Whole electrons as constraints: nitrous acid (HONO) as the N–O2 bond stretches, (6e, 6o)

The model geometry is planar Cs, with these bond lengths in Å: N–O1 1.34; N–O2 1.18; O1–H 0.98. Angles: O2–N–O1 114°, H–O1–N 106°. Dihedral: H–O1–N–O2 0°. From there N–O2 is set to r = 1.18, 2.4, 2.9 and 3.8 Å, the pieces moving rigidly. At each point H is the Coulomb Hamiltonian of 6 electrons in the 6 active orbitals of a ¹A′ CASSCF/STO-3G solution, with 9 inner orbitals (8 a′, 1 a″) kept full. This finite model is defined by its integrals in double precision, and its lower bounds say nothing about the continuum.

The active orbitals are rotated to diagonalize their Löwdin population on one side of the bond, A (O1, N and H), assigned to A if that exceeds ½, and made natural within each side. At 3.8 Å, A has orbitals 1, 2, 3 and 4 of these (Cs labels):
1 (a′): σ(N–O1); O1 2p 56%, N 2p 43%
2 (a′): N 2p
3 (a″): N 2pπ
4 (a′): σ*(N–O1); N 2p 48%, O1 2p 35%
5 (a′): O2 2p
6 (a″): O2 2pπ

E(r) is H's lowest singlet eigenvalue, in millihartree (mEh) from −202.021 hartree, and the stretching energy is E(3.8 Å) − E(1.18 Å). Do the density-matrix lower bounds share out fractions of an electron, and what does it buy to forbid that?

Energy bounds are rounded outwards (lower ones down, upper ones up). The gaps and percentages that follow come from the printed numbers, and are rounded up where marked ≤.

⟨H⟩ is linear in the one- and two-electron density matrices (the moments), so its minimum under conditions that every state obeys is a lower bound, here certified in interval arithmetic. The minimizing moments are called the optimum. With annihilators a, occupations n = a†a and their total N, ⟨B†B⟩ ≥ 0 for any linear combination B of monomials aa (D), a†a† (Q) or a†a (G). For aaa (T1) or a†aa (T2), the three-electron terms cancel in ⟨B†B + BB†⟩ ≥ 0. The moments are spin-invariant, and obey the sum rules ⟨X(N − 6)⟩ = ⟨XS_z⟩ = 0 for X = 1 or a†a.

A count K, meaning a sum of occupations with integer coefficients, has integer eigenvalues, so ⟨(K − j)(K − j − 1)⟩ ≥ 0 for every whole j. This cut is linear in the moments. It says that if ⟨K⟩ has the fractional part f, then K's variance is at least f(1 − f), where G only asks for 0.

Full CI gives a numerically exact trial state Ψ, and a stretching energy of 83.517 mEh. Each lower bound below is followed by its gap to the trial energy, as a share of that. N_A counts the active electrons on A, and is listed by its mean and variance (rounded and uncertified).
r | E ≤ | N_A in Ψ | E ≥ by DQG | its N_A | E ≥ by DQG+T1+T2 | its N_A
1.18 Å | −0.345 | 3.832, 0.574 | −6.44 (7.3%) | 3.833, 0.553 | −0.547 (0.24%) | 3.832, 0.572
2.4 Å | 80.642 | 3.998, 0.015 | 76.20 (5.3%) | 3.996, 0.019 | 80.568 (0.089%) | 3.998, 0.015
2.9 Å | 82.591 | 4.000, 0.001 | 80.805 (2.1%) | 3.999, 0.002 | 82.586 (0.0060%) | 4.000, 0.001
3.8 Å | 83.172 | 4.000, 0.000 | 81.861 (1.6%) | 4.000, 0.000 | 83.171 (≤ 0.0012%) | 4.000, 0.000
At 3.8 Å neither optimum clearly breaks the cut for N_A, but other counts can still be too sharp.

At 3.8 Å, Ψ has the leading weights |211011⟩ 0.9820, |011211⟩ 0.0139, |111111⟩ 0.0039, |021111⟩ 0.0002 (digits are occupations), and the mean occupations 1.97, 1.00, 1.00, 0.03, 1.00, 1.00. The DQG optimum has 1.97, 1.00, 1.00, 0.03, 1.00, 1.00. A search over coefficients 0 and ±1 now adds, at first one at a time, cuts that are violated by over 0.001 (n with no arrow counts both spins). Each line describes the optimum under the cuts above it, only the first few are shown, and a sum marked ≈ was taken before rounding. From DQG, each line's cut is the best of up to six tried.

From DQG, where E ≥ 81.861:
K = n₁↑ + n₂↑ + n₄↓ − n₁↓ − n₄↑ has the mean 0.500 and the variance 0.234, below 0.500×0.500 = 0.250 (in Ψ, 0.500 and 0.255). Imposing ⟨K(K − 1)⟩ ≥ 0 gives E ≥ 81.908, with 3.6% of the gap closed.
K = n₁↓ + n₂↓ + n₃↓ + n₄↑ + n₅↓ + n₆↓ − n₁↑ − n₃↑ − n₄↓ has the mean 1.500 and the variance 0.235, below 0.500×0.500 = 0.250 (in Ψ, 1.500 and 0.259). Imposing ⟨(K − 1)(K − 2)⟩ ≥ 0 gives E ≥ 82.051, with 14% of the gap closed so far.
K = n₁↑ + n₂↓ + n₃↓ + n₄↑ + n₅↓ + n₆↓ − n₁↓ − n₂↑ − n₃↑ − n₄↓ − n₆↑ has the mean 0.500 and the variance 0.238, below 0.500×0.500 = 0.250 (in Ψ, 0.500 and 0.287). Imposing ⟨K(K − 1)⟩ ≥ 0 gains next to nothing.
K = n₅ + n₆ − n₂ − n₄↑ has the mean 0.9821 and the variance 0.0122, below 0.9821×0.0179 = 0.0176 (in Ψ, 0.9839 and 0.0161). Imposing ⟨K(K − 1)⟩ ≥ 0 gives E ≥ 82.067, with 16% of the gap closed so far.
K = n₂↑ + n₄↓ + n₅↑ + n₆↑ − n₂↓ − n₃↓ − n₄↑ has the mean 0.5007 and the variance 0.2428, below 0.5007×0.4993 = 0.2500 (in Ψ, 0.5000 and 0.2649). Imposing ⟨K(K − 1)⟩ ≥ 0 gives E ≥ 82.082, with 17% of the gap closed so far.

At 2.4 Å, the orbitals are 1 [σ(N–O1), a′], 2 [N 2pπ, a″], 3 [N 2p, a′], 4 [σ*(N–O1), a′], 5 [O2 2p, a′] and 6 [O2 2pπ, a″], with the first 4 on A. Ψ has the leading weights |211011⟩ 0.967, |011211⟩ 0.014, |210021⟩ 0.0077, |212001⟩ 0.0063, and the mean occupations 1.97, 1.00, 1.00, 0.03, 1.00, 1.00. The DQG optimum has 1.96, 1.00, 1.00, 0.03, 1.00, 1.00.

From DQG, where E ≥ 76.20:
K = n₂↑ + n₄↓ − n₄↑ has the mean 0.4993 and the variance 0.2452, below 0.4993×0.5007 = 0.2500 (in Ψ, 0.4999 and 0.2553). Imposing ⟨K(K − 1)⟩ ≥ 0 gives E ≥ 76.30, with 2.3% of the gap closed.
K = n₄↑ + n₅↑ − n₄↓ has the mean 0.5018 and the variance 0.2464, below 0.5018×0.4982 = 0.2500 (in Ψ, 0.5009 and 0.2527). Imposing ⟨K(K − 1)⟩ ≥ 0 gives E ≥ 76.33, with 2.9% of the gap closed so far.
K = n₁↑ + n₄↓ + n₆↓ − n₁↓ − n₄↑ has the mean 0.5003 and the variance 0.2461, below 0.5003×0.4997 = 0.2500 (in Ψ, 0.5001 and 0.2559). Imposing ⟨K(K − 1)⟩ ≥ 0 gives E ≥ 76.34, with 3.2% of the gap closed so far.

The lower bounds after up to 30 such cuts each (at most 12 a round), with the share of each gap that the cut for N_A alone closes, and that all of them close (– if the search found none violated by over 0.001 at the start, or there was no gap):
r | DQG and cuts | N_A alone | all cuts | DQG+T1+T2 and cuts | N_A alone | all cuts
1.18 Å | −6.44 (7.3%) | – | – | −0.547 (0.24%) | – | –
2.4 Å | 76.35 (5.1%) | – | 3.4% | 80.568 (0.089%) | – | –
2.9 Å | 80.991 (1.9%) | – | 10% | 82.586 (0.0060%) | – | –
3.8 Å | 82.137 (1.2%) | – | 21% | 83.171 (≤ 0.0012%) | – | –

At 3.8 Å, DQG with cuts (3.8 s, the whole search included) is still looser than DQG+T1+T2 without (0.7 s). In this orbital space the stretching energy is at least 81.861 − (−0.345) = 82.206 mEh by DQG, and at least 83.171 − (−0.345) = 83.516 by DQG+T1+T2.